Matching powers in a factorization for a well with exponential walls

A particle on the line has H = −d²/dx² + V with V = 9e^(−4x) − 9e^(−3x) − (15/4)e^(−2x) − (21/2)e^(−x) − (3/2)e^x + 4e^(2x) (ħ²/2m = 1). E₀ is its lowest energy. Choose the factorization so as to cancel as much of V as possible. Does it give E₀ exactly?

Bounds are rounded outwards (lower ones down, upper ones up). Gaps and percentages come from the rounded numbers as printed.

Put y = e^(−x) > 0, so that y′ = −y and V = 9y⁴ − 9y³ − 15y²/4 − 21y/2 − 3/(2y) + 4/y².

For real W(x), integrating ‖ψ′ + Wψ‖² by parts gives H = A†A + U, with A = d/dx + W and U = V + W′ − W². As A†A ≥ 0, E₀ ≥ inf U, and a number lies under U if the difference can be written with no negative term. Take W = ay² + by + k + s/y, and cancel the coefficients in U of
  y⁴: 9 − a² = 0, take a = −3
  y³: −2ab − 9 = 6b − 9 = 0, so b = 3/2
  y²: −2ak − b² − 2a − 15/4 = 6k = 0, so k = 0
  y: −2as − 2bk − b − 21/2 = 6s − 12 = 0, so s = 2

With W = −3y² + 3y/2 + 2/y,
  W′ = 6y² − 3y/2 + 2/y and W² = 9y⁴ − 9y³ + 9y²/4 − 12y + 6 + 4/y²
  U = 1/(2y) − 6
  y(U + 6) = 1/2 ≥ 0
so E₀ ≥ −6, though not with equality, as U isn't constant.

It pays to cancel less. For W = −3y² + 23y/15 + 2/y,
  W′ = 6y² − 23y/15 + 2/y and W² = 9y⁴ − 46y³/5 + 529y²/225 − 12y + 92/15 + 4/y²
  U = y³/5 − 91y²/900 − y/30 − 92/15 + 1/(2y)
  y(U + 67/12) = y⁴/5 − 91y³/900 − y²/30 − 11y/20 + 1/2 = (y − 1)²(y²/5 + 269y/900 + 419/3150) + (81/350)(y − 34/27)² ≥ 0
so E₀ ≥ −67/12 > −5.584.

Upper bound. The mean energy of any trial state is at least E₀. Take ψ = φ = y⁸ e^(−15y/2), so that ψ′/φ = 15y/2 − 8. Averaging over the normalized φ², ⟨yⁿ⁺¹⟩/⟨yⁿ⟩ = (n + 16)/15, so ⟨1/y²⟩ = 15/14, ⟨1/y⟩ = 1, ⟨y⟩ = 16/15, ⟨y²⟩ = 272/225, ⟨y³⟩ = 544/375 and ⟨y⁴⟩ = 10336/5625. Then
  kinetic = ⟨225y²/4 − 120y + 64⟩ = 68 − 128 + 64 = 4
  potential = ⟨9y⁴ − 9y³ − 15y²/4 − 21y/2 − 3/(2y) + 4/y²⟩ = 10336/625 − 1632/125 − 68/15 − 56/5 − 3/2 + 30/7 = −248483/26250
and E₀ ≤ 4 − 248483/26250 < −5.466.

So −5.584 ≤ E₀ ≤ −5.466, a gap of 1.5% of the zero-point energy (7.86). Numerically (uncertified) E₀ ≈ −5.4972. On the same scale the lower bounds −6.000 and −5.584 miss it by 6.4% and 1.1%, and the upper by 0.40%.